Two atoms in a one-dimensional trap with a point barrier

Atoms A and B of masses 4 and 1 move on a continuous line, each in a harmonic trap with ħ = ω = 1, at whose centre sits a fixed point barrier C. Pairs repel by gδ(x − x′), with g(AB) = 2, g(AC) = 1 and g(BC) = 1. E is the lowest level of even parity.

Bounds are rounded outwards (lower ones down, upper ones up). Gaps come from the printed numbers.

In mass-scaled coordinates this is a plane oscillator, where a pair of reduced mass μ makes a δ line of strength γ = g√μ: 2√(4/5) = 1.7889 for AB, 1√4 = 2.0000 for AC and 1√1 = 1.0000 for BC. Each ordering fills a wedge of angle φ, with cos²φ = (4/5) × 4/4² = 1/5 (63.435°) for BAC, cos²φ = (4/5) × 1/1² = 4/5 (26.565°) for ABC and φ = 90° for ACB. Free levels are 1, 3, 3, 3, 5, 5, 5, 5, …, and hard cores on all three pairs give 1 + 180°/90.000° in ACB, so 1 ≤ E ≤ 3.

In the free state with (0, 0) quanta along and across AB, √π V = 1.7889 + 2.0000 + 1.0000 ≈ 4.789, so first order estimates 1 + 4.789/√π = 3.702, beyond even the hard-core value.

Weinstein weakens each line by letting it act on only n Hermite modes. With G their free resolvent, each negative eigenvalue of 1/γ + G(ε) is a level lifted above ε. Take ε = 2.12 and the mode exp(−x²/2), which leaves 1.62 for the motion across. On one line G = Γ(−0.56)/2Γ(−0.06) = 0.1039. Between lines √π G = Σⱼ C(2j, j) 4⁻ʲ cos²ʲφ/(2j + 1 − ε):
AB and AC: −1/1.12 + (1/10)/0.88 + (3/200)/2.88 + (1/400)/4.88 + (7/16000)/6.88 + …, so the whole series gives G = −0.4364
AB and BC: −1/1.12 + (2/5)/0.88 + (6/25)/2.88 + (4/25)/4.88 + (14/125)/6.88 + …, so G = −0.1585
AC and BC: −1/1.12, so G = −0.5037.
On AB, AC and BC, 1/γ + G = [[0.5590 + 0.1039, −0.4364, −0.1585], [−0.4364, 0.5000 + 0.1039, −0.5037], [−0.1585, −0.5037, 1.0000 + 0.1039]], with eigenvalues −0.016, 0.955 and 1.43. Of one free level under 2.12, none can stay, so E ≥ 2.12. At 2.17, [[0.706, −0.411, −0.120], [−0.411, 0.647, −0.482], [−0.120, −0.482, 1.147]] lifts zero of one, too few.

Rayleigh–Ritz with polynomials in each wedge's polar coordinates gives upper bounds. Gaps are relative to the shift from 1, about 1.32.
n | trial functions | lower | upper | gap | time
1 | 7 | 2.12 | 2.36 | 18% | 80 ms
2 | 19 | 2.297 | 2.322 | 1.9% | 90 ms
4 | 61 | 2.3150 | 2.3195 | 0.34% | 0.13 s
8 | 127 | 2.3182 | 2.3194 | 0.091% | 0.23 s
16 | 271 | 2.31903 | 2.31939 | 0.027% | 0.58 s
32 | 433 | 2.31926 | 2.31939 | 0.0098% | 1.8 s
So 2.31926 ≤ E ≤ 2.31939. Eight modes give 1.975 without AB (whose trial ⟨V⟩ is 0.140), 1.762 without AC (whose trial ⟨V⟩ is 0.243) and 2.051 without BC (whose trial ⟨V⟩ is 0.166).

The same methods enclose the other low levels of this symmetry.
level | free | bounds (lower at n = 8) | all cores hard
second | 3 | [3.290488, 3.290568] | 1 + 180°/63.435° ≈ 3.838 in BAC
third | 3 | [4.04593, 4.04622] | 3 + 180°/90.000° ≈ 5.000 in ACB
fourth | 3 | [4.1927, 4.1956] | 1 + 360°/90.000° ≈ 5.000 in ACB
fifth | 5 | [5.24406, 5.24422] | 3 + 180°/63.435° ≈ 5.838 in BAC
sixth | 5 | [5.444033, 5.444089] | 1 + 360°/63.435° ≈ 6.675 in BAC

Scaling all couplings:
g(AB), g(AC), g(BC) | lower at n = 16 | upper
0.2, 0.1, 0.1 | 1.2484212 | 1.2484272
1, 0.5, 0.5 | 1.91208 | 1.91228
4, 2, 2 | 2.63123 | 2.63158
20, 10, 10 | 2.91955 | 2.91974